Testing a bound from the variance for a quartic single well

A particle on the line has H = −d²/dx² + V with V = x⁴/2 + x² + x/4 (ħ²/2m = 1). E₀ is its lowest energy. The state ψ = φ = e^(−3x²/4) has mean energy η and variance σ². Let C = η − σ. Prove or refute the claim E₀ ≥ C.

Bounds are rounded outwards (lower ones down, upper ones up), and in the proof C is rounded towards E₀. Gaps and percentages come from the rounded numbers as printed.

For ψ = φ = e^(−3x²/4), (H − 1)ψ = (x⁴/2 − 5x²/4 + x/4 + 1/2)φ. Averaging over the normalized φ², x is Gaussian with mean 0 and variance 1/3, so ⟨x⟩ = 0, ⟨x²⟩ = 1/3, ⟨x³⟩ = 0, ⟨x⁴⟩ = 1/3, ⟨x⁵⟩ = 0, ⟨x⁶⟩ = 5/9 and ⟨x⁸⟩ = 35/27. Then
  (ψ, (H − 1)ψ) = ⟨x⁴/2 − 5x²/4 + x/4 + 1/2⟩ = 1/6 − 5/12 + 1/2 = 1/4
  ‖(H − 1)ψ‖² = ⟨x⁸/4 − 5x⁶/4 + x⁵/4 + 33x⁴/16 − 5x³/8 − 19x²/16 + x/4 + 1/4⟩ = 35/108 − 25/36 + 11/16 − 19/48 + 1/4 = 37/216
so η = 1 + 1/4 = 5/4 and σ² = 37/216 − (1/4)² = 47/432. So C = 5/4 − √(47/432) = 5/4 − √141/36 < 0.9202. Some point of the spectrum lies within σ of η, but it need not be the lowest.

For real W(x), integrating ‖ψ′ + Wψ‖² by parts gives H = A†A + U, with A = d/dx + W and U = V + W′ − W². As A†A ≥ 0, E₀ ≥ inf U, and a number lies under U if the difference can be written with no negative term. With W = ax, U = x⁴/2 + (1 − a²)x² + x/4 + a, and inf U is largest near a = 1.12. For W = 7x/6,
  W′ = 7/6 and W² = 49x²/36
  U = x⁴/2 − 13x²/36 + x/4 + 7/6
  U − 93/100 = x⁴/2 − 13x²/36 + x/4 + 71/300 = (1/2)(x² − 11/20)² + (17/90)(x + 45/68)² + 11/4080 ≥ 0
so E₀ ≥ 93/100 = 0.93. That exceeds C, so the claim is true here. From above, E₀ ≤ η.

So 0.9300 ≤ E₀ ≤ 1.2500, a gap of 26% of the zero-point energy (1.25). Numerically (uncertified) E₀ ≈ 1.23397. On the same scale the lower bound misses it by 24%, and the upper by 1.3%. C ≈ 0.92016 lies below the numerical E₀ by 25% of that scale. The next level is near 4.05, against η ≈ 1.25.